Weighted Anderson clusters for a spin-½ Heisenberg strip with five sites and one square per cell

Each cell n ∈ ℤ has spins aₙ, bₙ, cₙ, dₙ and fₙ of length ½ (ħ = 1), and

H = Σₙ [aₙ·bₙ + aₙ·cₙ + bₙ·dₙ + cₙ·dₙ + dₙ·fₙ + fₙ·aₙ₊₁].

Bound the ground-state energy per cell, e, by sharing each coupling among its copies in a finite cluster, equally and then optimally.

Gaps and percentage ranges come from the printed, rounded bounds, and the ranges are rounded outwards (lower ends down, upper ends up).

If the translates of K add up to H, then e is at least K's lowest level. All bounds are verified and rounded outwards. On the consecutive sites f₁, a₂, b₂, c₂, d₂, f₂ (written f₁…f₂), equal shares give

K = a₂·b₂ + a₂·c₂ + b₂·d₂ + c₂·d₂ + d₂·f₂ + f₁·a₂.

The sectors of K begin at −2.118 for total spin 0 (5 multiplets), −2.4513 for 1 (9), −0.866 for 2 (5) and 1.5 for 3 (1). The lowest is a root of 16λ⁴ + 48λ³ + 8λ² − 36λ − 7. So e ≥ −2.452.

On a₁…c₂, equal shares give

K = (1/2) (a₁·b₁ + a₂·b₂ + a₁·c₁ + a₂·c₂) + b₁·d₁ + c₁·d₁ + d₁·f₁ + f₁·a₂.

The sectors of K begin at −2.352 for total spin 0 (14 multiplets), −2.5193 for 1 (28), −1.904 for 2 (20), −0.650 for 3 (7) and 1.5 for 4 (1). So e ≥ −2.520.

The lowest multiplet has ⟨a₁·b₁⟩ = −0.49 and ⟨a₂·b₂⟩ = −0.32; ⟨a₁·c₁⟩ = −0.49 and ⟨a₂·c₂⟩ = −0.32. To first order, moving part of a positive coupling to a copy with a higher mean raises the level. Optimizing and rounding gives

K = 0.1 a₁·b₁ + 0.9 a₂·b₂ + 0.1 a₁·c₁ + 0.9 a₂·c₂ + b₁·d₁ + c₁·d₁ + d₁·f₁ + f₁·a₂.

The sectors of K begin at −2.222 for total spin 0, −2.44603 for 1, −2.328 for 2, −0.668 for 3 and 1.5 for 4. So e ≥ −2.447. This cluster's −2.446 in the table below uses the shares before rounding.

Matrix-product states of bond dimension χ give e ≤ −2.201 (χ = 2), −2.396 (χ = 4) and −2.397 (χ = 8 to 48). For 14 of the 37 clusters tried, picked by their results, the table has the lower bound with equal shares, that level's total spin, and the bound with optimized shares. A gap is the distance to −2.397 as a fraction of |e| ≈ 2.397.

cluster | spins | states | equal shares | total spin | gap | optimized | gap | time
f₁…f₂ | 6 | 64 | −2.452 | 1 | 2.3% | −2.452 | 2.3% | 0.01 s
d₁…f₂ | 7 | 128 | −2.562 | ½ | 6.9% | −2.451 | 2.3% | 0.04 s
a₁…c₂ | 8 | 256 | −2.520 | 1 | 5.1% | −2.446 | 2.0% | 0.04 s
b₁…f₂ | 9 | 512 | −2.433 | 3/2 | 1.5% | −2.425 | 1.2% | 0.09 s
a₁…f₂ | 10 | 1024 | −2.548 | 1 | 6.3% | −2.423 | 1.1% | 0.2 s
b₁…a₃ | 10 | 1024 | −2.593 | 1 | 8.2% | −2.425 | 1.2% | 0.1 s
c₁…b₃ | 10 | 1024 | −2.713 | 1 | 13% | −2.445 | 2.0% | 0.08 s
d₁…c₃ | 10 | 1024 | −2.593 | 1 | 8.2% | −2.425 | 1.2% | 0.2 s
f₁…d₃ | 10 | 1024 | −2.548 | 1 | 6.3% | −2.423 | 1.1% | 0.2 s
f₁…f₃ | 11 | 2048 | −2.425 | 3/2 | 1.2% | −2.413 | 0.67% | 0.1 s
d₁…f₃ | 12 | 4096 | −2.507 | 1 | 4.6% | −2.413 | 0.67% | 0.4 s
a₁…c₃ | 13 | 8192 | −2.469 | 3/2 | 3.0% | −2.416 | 0.79% | 0.8 s
b₁…f₃ | 14 | 16384 | −2.419 | 2 | 0.92% | −2.410 | 0.54% | 3 s
f₁…c₄ | 14 | 16384 | −2.419 | 2 | 0.92% | −2.410 | 0.54% | 2 s

So −2.410 ≤ e ≤ −2.397. The lower bound comes from the row f₁…c₄, whose shares are listed below. Optimized, f₁…f₃ already beats the −2.419 of 14 spins with equal shares. The cluster c₁…b₃, which cuts a₁·c₁, b₁·d₁ on the left and a₃·c₃, b₃·d₃ on the right, leaves an optimized gap of 0.048, which is 1.8 times the 0.026 of f₁…d₃, which cuts d₁·f₁ on the left and d₃·f₃ on the right.

On f₁…c₄, the rounded shares below, listed from left to right, prove e ≥ −2.410. At the optimum, some state of the lowest level gives all copies of a term one mean. The means are uncertified.

term | copies' means at equal shares | new shares | common mean at the optimum | trial state
aₙ·bₙ | −0.39, −0.42, −0.45 | 0.25, 0.65, 0.1 | −0.422 | −0.423
aₙ·cₙ | −0.39, −0.42, −0.45 | 0.25, 0.65, 0.1 | −0.422 | −0.423
bₙ·dₙ | −0.42, −0.42 | 0.55, 0.45 | −0.422 | −0.423
cₙ·dₙ | −0.42, −0.42 | 0.55, 0.45 | −0.422 | −0.423
dₙ·fₙ | −0.37, −0.37 | 0.6, 0.4 | −0.361 | −0.353
fₙ·aₙ₊₁ | −0.44, −0.34, −0.32 | 0.19, 0.67, 0.14 | −0.360 | −0.353

The classical energy is −1.5, so fluctuations deepen it by 59.8 to 60.7%. Linear spin-wave theory gives −2.3415, above [−2.410, −2.397].

With coupling J on fₙ·aₙ₊₁, the cluster a₁…c₂ has these rounded best shares. The upper bounds use χ ≤ 16.

J | equal-share bound | shares of aₙ·bₙ | aₙ·cₙ | e ≥ | e ≤
0.25 | −2.242 | 0.5, 0.5 | 0.5, 0.5 | −2.242 | −2.221
0.5 | −2.304 | 0.25, 0.75 | 0.25, 0.75 | −2.295 | −2.260
1.5 | −2.814 | 0, 1 | 0, 1 | −2.660 | −2.608
2 | −3.145 | 0, 1 | 0, 1 | −2.919 | −2.874